Is there a complete gap above band 1 of a centred rectangular lattice with plane group c2mm?

An atom in the infinite continuum has H = −∇² + V with

V = −6 cos x cos y + 5 cos 2x − 4 cos 2y.

The coordinates are the phases bᵢ·r of the conventional cell's reciprocal basis, so ∇² = ∂x² + 1.5∂y², with energies in units of ħ²b₁²/2m. Reciprocal vectors G = (h, j) have integer entries with h + j even, and |G|² = h² + 1.5j². Bound Δ = min E₂(k) − max E₁(k), over the whole Brillouin zone of the primitive cell.

Bounds are rounded outwards (lower ones down, upper ones up), and squared distances are rounded up. Percentages and bounds on Δ come from the printed numbers, unless marked “before rounding” or “by slope”.

Term by term V ≥ −(6×1 + 5×1 + 4×1) = −15, and subdividing the cell proves V ≥ v = −9.91. Treated as separate oscillators (uncertified), the wells give no gap above band 1, to the digits shown.

well at (in units of π) | per primitive cell | V | curvatures κ | quanta √(2κ) | lowest level
(0.40, 0) | 2 | −9.90 | 18.2, 26.7 | 6.03, 7.31 | −3.23

Symmetry and time reversal leave 1/4 of the zone, a quadrilateral with corners Γ = (0, 0), (1, 0), (1, 1/6) and (0, 5/6), where |k|² ≤ 25/24. Plane waves up to a cutoff give upper bounds. On the rest H(k) ≥ d(G) = (|G| − |k|max)² − 9.91. If every d exceeds −3.5, subtracting Σ V|G⟩⟨G|V/(d + 3.5) over them (Schur) gives a lower matrix, whose levels below −3.5 are lower bounds at every k. Where a coarse search puts the edges, the two matrices give:

G² up to | waves | least d | E₁ at (1, 0) | E₂ at (1, 0)
6 | 9 | (√10 − 1.02)² − 9.91 ≈ −5.3 | ≤ −3.082, no lower bound | ≤ −2.646, no lower bound
16 | 23 | (√22 − 1.02)² − 9.91 ≈ 3.6 | [−4.187, −3.927] | [−4.082, −3.793]
38.5 | 51 | (√40 − 1.02)² − 9.91 ≈ 18.2 | [−4.0152, −4.0118] | [−3.9001, −3.8986]
74.5 | 99 | (√82.5 − 1.02)² − 9.91 ≈ 55.1 | [−4.013900, −4.013899] | [−3.899540, −3.899537]

With 99 waves, the symmetry points and corners show that Δ ≤ −3.899 + 4.014 = 0.115:

k | levels for V = 0 | E₁ | E₂
Γ | 0, 5/2 (×4) | [−4.229, −4.228] | [−3.637, −3.636]
(1/2, 1/2) | 5/8 (×2) | [−4.125, −4.124] | [−3.780, −3.779]
(1, 0) | 1 (×2) | [−4.014, −4.013] | [−3.900, −3.899]
(1, 1/6) | 25/24 (×3) | [−4.030, −4.029] | [−3.884, −3.883]

In between, use that H(k) − |k|² is affine in k. Cut the domain into six cells and freeze the lowest state of each centre. Its energy is at least E₁ and convex in k, so the corners prove E₁ ≤ −3.864, as the worst cell keeps the better bound that the same test gave on a larger cell, from which it was cut:

corners | top Ritz value there | bound kept from a larger cell
Γ, (1/2, 1/12), (1/2, 1/2) | −4.097, −4.120, −3.941 | –
Γ, (1/2, 1/2), (0, 5/12) | −4.098, −3.940, −4.118 | –
Γ, (1, 0), (1/2, 1/12) | −4.041, −3.766, −4.149 | −3.864 on Γ, (1, 0), (1, 1/6)
(0, 5/12), (1/2, 1/2), (0, 5/6) | −4.070, −4.018, −3.905 | –
(1/2, 1/12), (1, 0), (1, 1/6) | −4.039, −3.957, −3.963 | –
(1/2, 1/12), (1, 1/6), (1/2, 1/2) | −4.070, −3.900, −4.023 | –

For E₂, cut the domain afresh, and in each cell add to the lower matrix a large multiple of the projector on the centre's lowest state. That has rank one, so the least eigenvalue μ is still at most E₂. For any point c, μ − |k − c|² is concave in k, so its least value at the corners bounds the whole cell. With rounded entries this gives E₂ ≥ −4.050:

corners | μ there | c | squared distance to c | least difference
Γ, (1/2, 0), (1/2, 1/12) | −3.658, −3.740, −3.744 | (0.33, 0.06) | 0.115, 0.035, 0.030 | −3.775
Γ, (1/2, 1/12), (1/2, 1/2) | −3.663, −3.742, −3.828 | (0.32, 0.32) | 0.256, 0.117, 0.081 | −3.919
Γ, (1/2, 1/2), (0, 5/6) | −3.653, −3.838, −3.889 | (0.04, 0.51) | 0.392, 0.212, 0.159 | −4.050
(1/2, 0), (1, 0), (1/2, 1/12) | −3.743, −3.953, −3.745 | (0.95, 0.01) | 0.203, 0.003, 0.211 | −3.956
(1/2, 1/12), (1, 0), (1, 1/6) | −3.793, −3.928, −3.920 | (0.89, 0.07) | 0.153, 0.020, 0.027 | −3.948
(1/2, 1/12), (1, 1/6), (1/2, 1/2) | −3.762, −3.936, −3.781 | (0.84, 0.27) | 0.168, 0.042, 0.195 | −3.978

Conversely, E₁ ≥ −4.0139000 at (1, 0) and E₂ ≤ −3.8995375 there too, so Δ ≤ 0.1143625. The slack is the distance to that, as a share of its size. Now bisect the worst cell repeatedly, each half keeping its parent's bound if that is better. Here the corner values and distances aren't rounded. For comparison, the last column uses only that √(E + 9.91) has slope at most 1 in k, with at least as many cells.

cells | max E₁ ≤ | min E₂ ≥ | Δ ≥ | slack | time | Δ ≥, by slope
2 + 2 | −3.614 | −4.352 | −0.738 | 745% | 13 ms | −6.390
6 + 6 | −3.864 | −4.046 | −0.182 | 259% | 51 ms | −4.476
24 + 24 | −3.993 | −3.907 | 0.086 | 25% | 0.2 s | −1.904
100 + 100 | −4.0138968 | −3.8995395 | 0.1143573 | 0.0045% | 0.99 s | −0.702

So 0.1143573 ≤ Δ ≤ 0.1143625, and the gap is complete. Before rounding, the cutoff's uncertainty in the two levels behind the upper bound makes up 44% of this interval. Discarding the cells whose bounds rule them out puts the maximum within 0.0082 of (1, 0) and the minimum within 0.013 of (1, 0), up to symmetry.

The same proof at other depths gives:

V scaled by | max E₁ | min E₂ | Δ
0.25 | [0.234, 0.235] | [0.234, 0.235] | [−0.001, 0.001]
0.5 | [−0.957, −0.955] | [−0.955, −0.954] | [0.000, 0.003]
0.75 | [−2.424, −2.423] | [−2.342, −2.341] | [0.081, 0.083]
1 | [−4.0139000, −4.0138968] | [−3.8995395, −3.8995375] | [0.1143573, 0.1143625]